Ground-state bootstrap of a double well coupled to two harmonic modes

On the whole of ℝ³, with ħ = 1, H = ½(p_x² + p_y² + p_z²) + V and
  V = 0.5(x² − 1)² + 2(y − x)² + 0.25(z − x/2)².
Bound the ground energy E₀ on both sides.

Bounds, including derived ones, are rounded outwards (lower ones down, upper ones up). Widths and growth factors come from the printed numbers, and keep two significant digits.

Expanded, V = 0.5x⁴ + 1.0625x² − 4xy − 0.25xz + 2y² + 0.25z² + 0.5. The ground state is invariant under (x, y, z) → (−x, −y, −z). The partial derivatives of V are
  V_x = 2x³ + 2.125x − 4y − 0.25z
  V_y = −4x + 4y
  V_z = −0.25x + 0.5z
Stationarity, ⟨[H, O]⟩ = 0, gives
  O = xp_x: ⟨p_x²⟩ = 2⟨x⁴⟩ + 2.125⟨x²⟩ − 4⟨xy⟩ − 0.25⟨xz⟩
  O = yp_y: ⟨p_y²⟩ = −4⟨xy⟩ + 4⟨y²⟩
  O = zp_z: ⟨p_z²⟩ = −0.25⟨xz⟩ + 0.5⟨z²⟩
  O = xp_y − yp_x: −2⟨x³y⟩ − 4⟨x²⟩ + 1.875⟨xy⟩ + 4⟨y²⟩ + 0.25⟨yz⟩ = 0
  O = xp_z − zp_x: −2⟨x³z⟩ − 0.25⟨x²⟩ − 1.625⟨xz⟩ + 4⟨yz⟩ + 0.25⟨z²⟩ = 0
So E₀ = ⟨ε⟩, with ε = 1.5x⁴ + 2.125x² − 8xy − 0.5xz + 4y² + 0.5z² + 0.5.

Every state has ⟨O†O⟩ ≥ 0, and the ground state also has ⟨O†[H, O]⟩ ≥ 0, as O cannot lower its energy. For O = ∂_x + W, with a polynomial W, these are ⟨P⟩ ≥ 0 and ⟨N⟩ ≥ 0, where
  P = xV_x + W² − W_x, N = ½V_xx − 2WV_x + 0.5|∇W|², and likewise in the other variables.

From below:
  O = ∂_x + 1.6x − 1.3y − 0.16z: P₁ = 2x⁴ + 4.685x² − 8.16xy − 0.762xz + 1.69y² + 0.416yz + 0.0256z² − 1.6
  O = ∂_y − 1.3x + 1.5y − 0.09z: P₂ = 1.69x² − 7.9xy + 0.234xz + 6.25y² − 0.27yz + 0.0081z² − 1.5
  O = ∂_z − 0.16x − 0.09y + 0.68z: P₃ = 0.0256x² + 0.0288xy − 0.4676xz + 0.0081y² − 0.1224yz + 0.9624z² − 0.68
  ε − 0.5P₁ − 0.5P₂ − 0.5P₃ = 0.5x⁴ − 1.0753x² + 0.0156xy − 0.0022xz + 0.02595y² − 0.0118yz + 0.00195z² + 2.39
This equals 1.8 + Σ vᵀGv, where the positive pivots of G's Gaussian elimination show that it is a sum of squares:
  v = (x², 1), G = [0.5, −0.54015; −0.54015, 0.59], pivots ≈ 0.50, 0.0065
  v = (z, y, x), G = [0.00195, −0.0059, −0.0011; −0.0059, 0.02595, 0.0078; −0.0011, 0.0078, 0.005], pivots ≈ 0.0020, 0.0081, 0.0019
Hence E₀ ≥ 1.8.

Give weight 1 to x and weight 2 to y, z and each momentum. Both conditions, for all O up to a total weight, and stationarity, for products of two such O, form a semidefinite program in the moments. Its least and greatest ⟨H⟩ bound E₀, and its duals are checked exactly. The width between the bounds is relative to the zero-point energy, E₀ − min V ≈ 2.26.

constraints | free moments | lower | upper | width | seconds
⟨V⟩ with position moments only | 7 | 0 | none | — | 0.02
weight 2, without ⟨O†[H, O]⟩ ≥ 0 | 6 | 1.85 | none | — | 0.02
weight 2 (8 operators) | 6 | 1.85 | 2.38 | 0.23 | 0.04
weight 3 (14 operators) | 15 | 2.230 | 2.37 | 0.062 | 0.07
weight 4 (35 operators) | 31 | 2.25544 | 2.25609 | 2.9×10⁻⁴ | 0.3
weight 5 (56 operators) | 69 | 2.2555672 | 2.2555711 | 1.7×10⁻⁶ | 1
weight 6 (112 operators) | 107 | 2.25556903 | 2.25556904 | 4.4×10⁻⁹ | 12

Trial states give E₀ ≤ 2.66 (Hartree product) and E₀ ≤ 2.25556904 (24 oscillator states a variable). The bootstrap's upper bound passes the first at weight 2.

With constraints left out at weight 4, each bound's distance from the opposite end of the best interval, [2.25556903, 2.25556904], grows by the factor in brackets:

restriction | lower | upper
⟨O†O⟩ only without momenta | 1.61 (×5000) | 2.303 (×91)
⟨O†[H, O]⟩ ≥ 0 only to weight 3, stationarity kept | 2.230 (×200) | 2.37 (×220)
⟨O†O⟩ only to weight 3 | 2.2542 (×11) | 2.270 (×28)
no O of weight 4 acts on y | 2.2523 (×25) | 2.266 (×20)
no O of weight 4 acts on z | 2.25497 (×4.6) | 2.2613 (×11)

The same constraints bound other means. The further columns are uncertified.

mean of | certified at weight 4 | a loose optimum at weight 2, without ⟨O†[H, O]⟩ ≥ 0 | Hartree product state
x² | [0.5591, 0.5610] | 1.06 | 0.59
y² | [0.6183, 0.6204] | 1.09 | 0.63
z² | [0.76635, 0.76682] | 0.87 | 0.80
xy | [0.4150, 0.4171] | 0.90 | 0.38
yz | [0.14143, 0.14238] | 0.36 | 0.19
xz | [0.14970, 0.15064] | 0.37 | 0.19
x⁴ | [0.7374, 0.7402] | 1.12 | 0.73
p_x² | [0.9652, 0.9668] | 0.81 | 1.17

O = x + 0.88y + 0.69z − 0.09x³ has zero mean, ⟨O[H, O]⟩ ≤ 1.0012 and ⟨O²⟩ ≥ 2.2838, so E₁ − E₀ ≤ 0.439 (diagonalization gives 0.428). The variance of z is at least 0.766, so the dipole sum rule makes its polarizability at least 4 × 0.766² ≥ 2.347. The harmonic approximation min V + ½Σω, with min V ≈ 0 and ω ≈ 0.69, 1.26, 3.25, gives 2.6, which is provably too high.